Limits on short-range order in an alloy on the breathing pyrochlore lattice

The infinite breathing pyrochlore lattice has sites (0,0,0), (2,2,0), (2,0,2), (0,2,2), repeated with periods (5,5,0), (5,0,5) and (0,5,5), with metric R² = x² + y² + z². A fraction θ of the sites hold solute atoms (n = 1), and the rest host atoms (n = 0). Each symmetry class of pairs has a mean P = ⟨nᵢnⱼ⟩ and a Warren–Cowley parameter α = (P − θ²)/(θ − θ²).

class | R² | example | pairs per site
1 | 8 | (0,0,0) to (2,2,0) | 3/2
2 | 18 | (−3,−3,0) to (0,0,0) | 3/2
3 | 38 | (0,0,0) to (5,−3,2) | 6
4 | 50 | (0,0,0) to (−5,5,0) | 3

Bound α₄ from both sides, over all arrangements with (θ, α₁, α₂, α₃) = (1/3, 0.8, −0.05, −0.2), (1/4, −0.2, 0.2, 0.15), (1/4, 0.6, 0.15, −0.15), (1/2, 0.7, 0.5, 0.5) or (1/3, −0.25, 0.05, −0.25).

An inequality that holds in every state of a small cluster can be averaged over all the cluster's symmetry images. That makes it a linear constraint on the moments (θ, P₁, P₂, P₃, P₄) in any configuration, periodic or not. Below, a, b, c, … are the values on a cluster's sites, in order, and brackets give the classes of their pairs. Coexisting domains of periodic structures attain any weighted mean of their moments.

For (1/3, 0.8, −0.05, −0.2), P = (1 + 2α)/9.
On the regular tetrahedron a (0,0,0), b (2,2,0), c (2,0,2), d (0,2,2) [all pairs in class 1], the integer N = a+b+c+d has ⟨N⟩ = 4θ and ⟨N²⟩ = 4θ + 12P₁, so (N−1)(N−2) ≥ 0 gives L₁ = 1 − 4θ + 6P₁ ≥ 0.
P₁ = (4θ + L₁ − 1)/6 ≥ 1/18, so α₁ ≥ −1/4. Let I be solute atoms only where x + z ≡ 4 mod 5 (4-site cell, space group R3m), with moments (1/4, 0, 0, 0, 1/4). Let II be solute atoms only where x ≡ 0 mod 5 (4-site cell, space group Imm2), with moments (1/2, 1/6, 1/6, 1/6, 1/2). The mixture (2/3) I + (1/3) II attains it.
On (0,0,0), (2,2,0) [in class 1], L₂ = ⟨b(1−a)⟩ = θ − P₁ ≥ 0.
P₁ = θ − L₂ ≤ 1/3, so α₁ ≤ 1. Let III be the pure host, with moments (0, 0, 0, 0, 0). Let IV be the pure solute, with moments (1, 1, 1, 1, 1). The mixture (2/3) III + (1/3) IV attains it.

Now fix α₁ = 0.8, so that P₁ = 13/45.
On the regular tetrahedron a (0,−3,−3), b (−3,0,−3), c (−3,−3,0), d (0,0,0) [all pairs in class 2], N = a+b+c+d has ⟨N⟩ = 4θ and ⟨N²⟩ = 4θ + 12P₂, so (N−1)(N−2) ≥ 0 gives L₃ = 1 − 4θ + 6P₂ ≥ 0.
P₂ = (4θ + L₃ − 1)/6 ≥ 1/18, so α₂ ≥ −1/4. Let V be solute atoms only at (0,0,0), (2,2,0), (2,0,2), (0,2,2), with periods (10,0,0), (0,10,0), (0,0,10) (16-site cell, space group P-43m), with moments (1/4, 1/4, 0, 0, 0). Let VI be solute atoms only where y ≡ 0 mod 2 (8-site cell, space group P-4m2), with moments (1/2, 1/2, 1/6, 1/6, 1/6). The mixture (2/3) V + (2/15) II + (1/5) VI attains it.
On (−3,−3,0), (0,0,0) [in class 2], L₄ = ⟨a(1−b)⟩ = θ − P₂ ≥ 0.
P₂ = θ − L₄ ≤ 1/3, so α₂ ≤ 1. Let VII be solute atoms only at (0,−3,−3), (−3,0,−3), (−3,−3,0), (0,0,0), with periods (10,0,0), (0,10,0), (0,0,10) (16-site cell, space group P-43m), with moments (1/4, 0, 1/4, 0, 0). The mixture (8/15) III + (8/45) VII + (13/45) IV attains it.

Now fix α₂ = −0.05, so that P₁ = 13/45 and P₂ = 1/10.
On (−3,−3,0), (0,0,0), (2,0,2) [bc in class 1; ab in 2; ac in 3], (a−b+c)(a−b+c−1) ≥ 0 gives L₅ = θ − P₁ − P₂ + P₃ ≥ 0.
P₃ = P₁ + P₂ + L₅ − θ ≥ 1/18, so α₃ ≥ −1/4. The mixture (8/45) VII + (22/45) V + (1/3) VI attains it.
On the sites of L₅, (a+b−c)(a+b−c−1) ≥ 0 gives L₆ = θ − P₁ + P₂ − P₃ ≥ 0.
P₃ = θ − P₁ + P₂ − L₆ ≤ 13/90, so α₃ ≤ 3/20. Let VIII be solute atoms only at (7,0,−3), (5,2,−3), (−3,−3,0), (0,0,0), (2,2,0), (2,0,2), (0,2,2), (0,5,5), (−3,0,7), with periods (10,5,−5), (10,−5,5), (5,10,5) (24-site cell, space group Cm), with moments (3/8, 1/3, 1/12, 1/8, 1/6). Let IX be solute atoms only at (0,−5,−5), (2,−3,−5), (−5,0,−5), (−3,2,−5), (2,−5,−3), (0,−3,−3), (−5,2,−3), (−5,−5,0), (5,−5,0), (−3,−3,0), (7,−3,0), (−10,0,0), (0,0,0), (2,2,0), (−3,−5,2), (7,−5,2), (−5,−3,2), (5,−3,2), (2,0,2), (0,2,2), (0,−5,5), (2,−3,5), (7,2,5), (2,−5,7), (0,−3,7), (7,0,7), (5,2,7), (2,0,12), with periods (10,0,−10), (5,10,15), (5,−10,15) (64-site cell, space group Imm2), with moments (7/16, 3/8, 7/48, 5/24, 13/48). The mixture (1/5) III + (4/15) VIII + (8/15) IX attains it.

Now fix α₃ = −0.2, so that P₁ = 13/45, P₂ = 1/10 and P₃ = 1/15.
On the tetrahedron a (5,0,−5), b (0,−3,−3), c (5,−5,0), d (0,0,0) [bd in 2; ab, bc in 3; ac, ad, cd in 4], N = a+b+c+d has ⟨N⟩ = 4θ and ⟨N²⟩ = 4θ + 2P₂ + 4P₃ + 6P₄, so (N−1)(N−2) ≥ 0 gives L₇ = 1 − 4θ + P₂ + 2P₃ + 3P₄ ≥ 0.
P₄ = (4θ + L₇ − 1 − P₂ − 2P₃)/3 ≥ 1/30, so α₄ ≥ −7/20. Let X be solute atoms only at (0,−5,−5), (2,7,−5), (0,−3,−3), (2,5,−3), (0,0,0), (2,2,0), (2,0,2), (0,2,2), (2,−3,5), (0,5,5), (2,−5,7), (0,7,7), with periods (10,0,0), (5,15,0), (5,0,15) (36-site cell, space group I-4m2), with moments (1/3, 5/27, 5/27, 2/27, 0). Let XI be solute atoms only at (−3,0,−3), (0,0,0), (−8,2,0), (2,2,0), (5,−3,2), (2,0,2), (0,2,2), (0,0,10), with periods (10,5,−5), (10,−5,5), (5,10,5) (24-site cell, space group P1), with moments (1/3, 1/4, 1/9, 11/144, 1/36). Let XII be solute atoms only at (0,−3,−3), (−3,0,−3), (5,2,−3), (−3,−3,0), (0,0,0), (2,2,0), (5,5,0), (2,0,2), (0,2,2), (−3,2,5), (0,5,5), (−3,0,7), with periods (10,5,−5), (10,−5,5), (5,10,5) (24-site cell, space group Cm), with moments (1/2, 5/12, 1/3, 1/4, 1/6). The mixture (74/155) V + (36/155) X + (8/155) XI + (32/465) XII + (79/465) VI only reaches −39/124.
On a (0,−3,−3), b (5,−5,0), c (0,0,0), d (5,−3,2), e (2,0,2) [bd, ce in 1; ac, de in 2; ab, ae, be, cd in 3; ad, bc in 4], N = a+b−c−d+e has ⟨N⟩ = θ and ⟨N²⟩ = 5θ − 4P₁ − 4P₂ + 8P₃ − 4P₄, so N(N−1) ≥ 0 gives L₈ = θ − P₁ − P₂ + 2P₃ − P₄ ≥ 0.
P₄ = θ − P₁ − P₂ + 2P₃ − L₈ ≤ 7/90, so α₄ ≤ −3/20. The mixture (2/15) VII + (26/45) V + (1/30) II + (7/30) VI + (1/45) IV attains it. These bounds on α₄ span 13% of a lone pair's range, −1/2 to 1. They rule out α₄ = 0.

For (1/4, −0.2, 0.2, 0.15), P = (1 + 3α)/16, so P₁ = 1/40, P₂ = 1/10 and P₃ = 29/320.
On a (0,−3,−3), b (5,2,−3), c (0,0,0), d (2,2,0), e (5,−3,2) [cd in 1; ac, bd in 2; ad, bc, ce, de in 3; ab, ae, be in 4], N = a+b−c−d+e has ⟨N⟩ = θ and ⟨N²⟩ = 5θ + 2P₁ − 4P₂ − 8P₃ + 6P₄, so N(N−1) ≥ 0 gives L₉ = 2θ + P₁ − 2P₂ − 4P₃ + 3P₄ ≥ 0.
P₄ = (2P₂ + 4P₃ + L₉ − 2θ − P₁)/3 ≥ 1/80, so α₄ ≥ −4/15. Let XIII be solute atoms only at (2,5,−3), (0,0,0), (5,−3,2), (−3,2,5), with periods (10,0,0), (0,10,0), (0,0,10) (16-site cell, space group P2₁3), with moments (1/4, 0, 0, 1/8, 0). Let XIV be solute atoms only at (0,−3,−3), (−3,0,−3), (5,2,−3), (−3,−3,0), (0,0,0), (2,2,0), (5,5,0), (2,0,2), (0,2,2), (−3,5,2), (−3,2,5), (0,5,5), with periods (10,5,−5), (10,−5,5), (5,10,5) (24-site cell, space group Cm), with moments (1/2, 1/3, 5/12, 1/4, 1/6). The mixture (3/40) III + (23/40) XIII + (11/40) VII + (3/40) XIV attains it.
On a (0,−3,−3), b (7,0,−3), c (5,−5,0), d (7,−3,0), e (0,0,0), f (2,2,0), g (5,−3,2), k (2,0,2), add these lines, whose means follow the arrows:
  3(c + g) + 2(d + f + k) → 12θ
  4fk + 3cg + 2(cd + dg + ef + ek) → 15P₁
  3ae + 2bd − 2gk → 3P₂
  −(bc + bg) − 2(bf + ck + fg) − 3(ac + eg) − 4dk → −18P₃
  −2bk − 3(ag + ce) − 4df → −12P₄
  3ab + be − 2(cf + de) → 0, in a further class 5, with R² = 58
Over 2⁸ states the least sum is 0, so L₁₀ = 4θ + 5P₁ + P₂ − 6P₃ − 4P₄ ≥ 0.
P₄ = (4θ + 5P₁ + P₂ − 6P₃ − L₁₀)/4 ≤ 109/640, so α₄ ≤ 23/40. Let XV be solute atoms only at (5,0,−5), (0,5,−5), (2,−5,−3), (−5,2,−3), (−3,−3,0), (0,0,0), (−5,5,0), (0,−8,2), (7,−5,2), (−8,0,2), (2,−3,5), (−3,2,5), (7,0,7), (0,7,7), (2,2,10), with periods (10,10,10), (10,−10,10), (−10,10,10) (64-site cell, space group Cm), with moments (15/64, 0, 1/32, 3/32, 3/32). Let XVI be solute atoms only at (0,−3,−3), (−3,0,−3), (−3,−3,0), (0,0,0), (−5,5,0), (0,−8,2), (0,−5,5), (−5,0,5), with periods (10,10,0), (10,0,10), (0,10,10) (32-site cell, space group Cm), with moments (1/4, 0, 7/48, 5/96, 7/48). Let XVII be solute atoms only at (2,0,−8), (5,0,−5), (0,5,−5), (0,−3,−3), (−3,0,−3), (−5,2,−3), (−8,5,−3), (2,5,−3), (7,10,−3), (2,−8,0), (5,−5,0), (−3,−3,0), (0,0,0), (−8,2,0), (−5,5,0), (−5,−3,2), (−8,0,2), (0,2,2), (−3,5,2), (5,7,2), (2,10,2), (0,−5,5), (−8,−3,5), (2,−3,5), (−5,0,5), (−3,2,5), (−10,5,5), (0,5,5), (−8,7,5), (5,2,7), (10,7,7), (−3,10,7), (−5,−5,10), (7,−3,10), (2,2,10), (−3,7,10), with periods (15,15,0), (15,0,15), (0,15,15) (108-site cell, space group Cm), with moments (1/3, 5/81, 5/27, 10/81, 29/108). The mixture (1643/14800) III + (71/185) XV + (163/14800) I + (33/370) XVI + (81/200) XVII only reaches 5801/11100. These bounds on α₄ span 63% of a lone pair's range, −1/3 to 1.

For (1/4, 0.6, 0.15, −0.15), P = (1 + 3α)/16, so P₁ = 7/40, P₂ = 29/320 and P₃ = 11/320.
Trivially P₄ ≥ 0, so α₄ ≥ −1/3. The mixture (243/1600) III + (1/200) XIII + (1/40) VII + (29/80) V + (729/1600) X attains it.
P₄ = θ − P₁ − P₂ + 2P₃ − L₈ ≤ 17/320, so α₄ ≤ −1/20. The mixture (33/160) III + (3/40) I + (9/40) VII + (23/80) V + (33/160) VI attains it. These bounds on α₄ span 21% of a lone pair's range, −1/3 to 1. They rule out α₄ = 0.

For (1/2, 0.7, 0.5, 0.5), P = (1 + α)/4, so P₁ = 17/40, P₂ = 3/8 and P₃ = 3/8.
On a (0,0,0), b (−5,5,0), c (0,2,2), d (−3,5,2), e (−5,0,5) [ac, bd in 1; cd in 2; ad, bc, ce, de in 3; ab, ae, be in 4], N = a+b−c−d+e has ⟨N⟩ = θ and ⟨N²⟩ = 5θ − 4P₁ + 2P₂ − 8P₃ + 6P₄, so N(N−1) ≥ 0 gives L₁₁ = 2θ − 2P₁ + P₂ − 4P₃ + 3P₄ ≥ 0.
P₄ = (2P₁ + 4P₃ + L₁₁ − 2θ − P₂)/3 ≥ 13/40, so α₄ ≥ 3/10. The mixture (1/8) III + (1/5) XIII + (1/10) V + (3/10) XII + (11/40) IV attains it.
P₄ = θ − P₁ − P₂ + 2P₃ − L₈ ≤ 9/20, so α₄ ≤ 4/5. The mixture (19/80) III + (1/5) V + (9/40) II + (27/80) IV attains it. These bounds on α₄ span 25% of a lone pair's range, −1 to 1. They rule out α₄ = 0.

For (1/3, −0.25, 0.05, −0.25), P = (1 + 2α)/9, so P₁ = 1/18, P₂ = 11/90 and P₃ = 1/18.
On a (0,−5,−5), b (2,−3,−5), c (−5,0,−5), d (−3,2,−5), e (2,−5,−3), f (0,−3,−3), g (−3,0,−3), k (−5,2,−3), l (−5,−5,0), m (−3,−3,0), o (0,0,0), p (2,2,0), r (−3,−5,2), s (−5,−3,2), t (2,0,2), u (0,2,2), add:
  −3(a + b + c + d + e + k + l + p + r + s + t + u) − 6(f + g + m + o) → −60θ
  2(af + bf + cg + dg + ef + gk + lm + mr + ms + op + ot + ou) + ab + ae + be + cd + ck + dk + lr + ls + pt + pu + rs + tu → 36P₁
  2(fg + fm + fo + gm + go + mo) → 12P₂
  2(ag + am + bg + bo + cf + cm + df + do + em + eo + fl + fp + fr + ft + gl + gp + gs + gu + km + ko + mt + mu + or + os) → 48P₃
  2(ac + al + bd + bp + cl + dp + er + et + ks + ku + rt + su) → 24P₄
Over 2¹⁶ states the least sum is −12, so L₁₂ = 1 − 5θ + 3P₁ + P₂ + 4P₃ + 2P₄ ≥ 0.
P₄ = (5θ + L₁₂ − 1 − 3P₁ − P₂ − 4P₃)/2 ≥ 7/90, so α₄ ≥ −3/20. Let XVIII be solute atoms only at (2,0,−8), (2,−3,−5), (7,2,−5), (0,5,−5), (0,0,0), (−8,2,0), (5,5,0), (−3,7,0), (5,−3,2), (−8,0,2), (0,2,2), (7,5,2), (0,−3,7), (−5,2,7), (2,5,7), (0,0,10), with periods (10,10,0), (10,−10,0), (5,0,15) (48-site cell, space group P1), with moments (1/3, 1/18, 1/18, 1/12, 1/18). Let XIX be solute atoms only at (0,2,−8), (−3,2,−5), (0,5,−5), (−3,−3,0), (0,0,0), (2,2,0), (5,5,0), (0,−3,7), (−3,0,7), (5,2,7), (2,5,7), (2,0,12), with periods (10,0,0), (0,10,0), (5,5,20) (32-site cell, space group I-42m), with moments (3/8, 1/12, 5/24, 1/24, 1/6). The mixture (1/15) I + (1/10) VII + (1/2) XVIII + (1/3) XIX only reaches −1/20.
P₄ = θ − P₁ − P₂ + 2P₃ − L₈ ≤ 4/15, so α₄ ≤ 7/10. The mixture (2/5) I + (4/15) VII + (1/3) II attains it. These bounds on α₄ span 57% of a lone pair's range, −1/2 to 1.

The searches whose results were kept took 3 s.